Energy bounds for the spin-½ XXZ chain with nickel-mean bonds

An infinite chain has spins Sₙ of length ½ (ħ = 1). A bond of type A adds SˣₙSˣₙ₊₁ + SʸₙSʸₙ₊₁ + 2 SᶻₙSᶻₙ₊₁ to H, and one of type B adds −2 (SˣₙSˣₙ₊₁ + SʸₙSʸₙ₊₁) − 4 SᶻₙSᶻₙ₊₁. The letters are those of the infinite word that A → ABBB, B → A generates. Bound the ground-state energy per site, e.

Bounds are rounded outwards (lower ones down, upper ones up). Gaps come from the printed bounds.

The word begins ABBBAAAABBBABBBABBBABBBA. The letter counts transform by [[1, 1], [3, 0]], with leading eigenvalue (1 + √13)/2, so A and B have frequencies (−1 + √13)/6 and (7 − √13)/6. Counting longer words in the substituted ones gives theirs likewise. Share each term equally among the windows of three spins that hold it. H is the sum of the windows' operators, so e is at least the mean of their lowest levels.

bonds | frequency | operator | lowest level
AA | (−5 + 2√13)/9 | 0.5 (Sˣ₁Sˣ₂ + Sʸ₁Sʸ₂) + Sᶻ₁Sᶻ₂ + 0.5 (Sˣ₂Sˣ₃ + Sʸ₂Sʸ₃) + Sᶻ₂Sᶻ₃ | −(1 + √3)/4 ≈ −0.6830
AB | (7 − √13)/18 | 0.5 (Sˣ₁Sˣ₂ + Sʸ₁Sʸ₂) + Sᶻ₁Sᶻ₂ − (Sˣ₂Sˣ₃ + Sʸ₂Sʸ₃) − 2 Sᶻ₂Sᶻ₃ | (1 − √57)/8 ≈ −0.8187
BA | (7 − √13)/18 | −(Sˣ₁Sˣ₂ + Sʸ₁Sʸ₂) − 2 Sᶻ₁Sᶻ₂ + 0.5 (Sˣ₂Sˣ₃ + Sʸ₂Sʸ₃) + Sᶻ₂Sᶻ₃ | (1 − √57)/8 ≈ −0.8187
BB | (7 − √13)/9 | −(Sˣ₁Sˣ₂ + Sʸ₁Sʸ₂) − 2 Sᶻ₁Sᶻ₂ − (Sˣ₂Sˣ₃ + Sʸ₂Sʸ₃) − 2 Sᶻ₂Sᶻ₃ | −1

So e ≥ −0.8538.

On four spins equal shares give −0.8546. Shares may depend on the word, if they still add up along the chain. These optimized and rounded ones do better:

bonds | frequency | operator | lowest level
AAA | (−10 + 4√13)/27 | 0.3 (Sˣ₁Sˣ₂ + Sʸ₁Sʸ₂) + 0.3 Sᶻ₁Sᶻ₂ + 0.4 (Sˣ₂Sˣ₃ + Sʸ₂Sʸ₃) + 1.4 Sᶻ₂Sᶻ₃ + 0.3 (Sˣ₃Sˣ₄ + Sʸ₃Sʸ₄) + 0.3 Sᶻ₃Sᶻ₄ | −0.6844
AAB | (−5 + 2√13)/27 | 0.3 (Sˣ₁Sˣ₂ + Sʸ₁Sʸ₂) + 0.3 Sᶻ₁Sᶻ₂ + 0.7 (Sˣ₂Sˣ₃ + Sʸ₂Sʸ₃) + 1.7 Sᶻ₂Sᶻ₃ − 2 (Sˣ₃Sˣ₄ + Sʸ₃Sʸ₄) − 4 Sᶻ₃Sᶻ₄ | −1.5880
ABB | (7 − √13)/18 | 0 | 0
BAA | (−5 + 2√13)/27 | −2 (Sˣ₁Sˣ₂ + Sʸ₁Sʸ₂) − 4 Sᶻ₁Sᶻ₂ + 0.7 (Sˣ₂Sˣ₃ + Sʸ₂Sʸ₃) + 1.7 Sᶻ₂Sᶻ₃ + 0.3 (Sˣ₃Sˣ₄ + Sʸ₃Sʸ₄) + 0.3 Sᶻ₃Sᶻ₄ | −1.5880
BAB | (31 − 7√13)/54 | −2 (Sˣ₁Sˣ₂ + Sʸ₁Sʸ₂) − 4 Sᶻ₁Sᶻ₂ + Sˣ₂Sˣ₃ + Sʸ₂Sʸ₃ + 2 Sᶻ₂Sᶻ₃ − 2 (Sˣ₃Sˣ₄ + Sʸ₃Sʸ₄) − 4 Sᶻ₃Sᶻ₄ | (3 − √177)/4 ≈ −2.5760
BBA | (7 − √13)/18 | 0 | 0
BBB | (7 − √13)/18 | −2 (Sˣ₂Sˣ₃ + Sʸ₂Sʸ₃) − 4 Sᶻ₂Sᶻ₃ | −1

So e ≥ −0.8356.

From above, cut the chain into blocks in symmetrized ground states, so that cut bonds average to zero. For example, open blocks have ground energies −1.000 for A, −1.000 for B, −2.186 for AAA, −2.278 for AAB, −2.630 for ABB, −2.576 for BAB and −3.000 for BBB. Optimized cuts give e ≤ −0.499 for blocks of up to 2 spins, −0.680 for 4, −0.717 for 6, −0.754 for 8, −0.762 for 10, −0.775 for 12 and −0.781 for 14. With up to six, the main blocks are BBB (28% of the spins), BBBAA (21%) and AABBB (19%). After 8 substitutions A and B become blocks of 1159 and 508 spins that tile the chain with the frequencies of A and B. On them, matrix-product states of bond dimension 16 have energies of at most −950.437 and −417.999, so the mean energy over the mean length gives e ≤ −0.82106.

In the optimized lower bounds below, each window may pass to the next any operator on their common spins, which can beat the shares printed above. A gap is the distance to −0.82106, as a fraction of |e| ≈ 0.82106.

spins | words | equal shares | gap | optimized | gap | time
3 | 4 | −0.8538 | 4.0% | −0.8538 | 4.0% | 0.2 s
4 | 7 | −0.8546 | 4.1% | −0.8354 | 1.7% | 0.6 s
5 | 9 | −0.840 | 2.3% | −0.8245 | 0.42% | 1 s
6 | 10 | −0.837 | 1.9% | −0.82206 | 0.12% | 2 s

Hence −0.82206 ≤ e ≤ −0.82106. The lower bound comes from the optimized windows of six spins in this table, by a separate certificate that is not printed.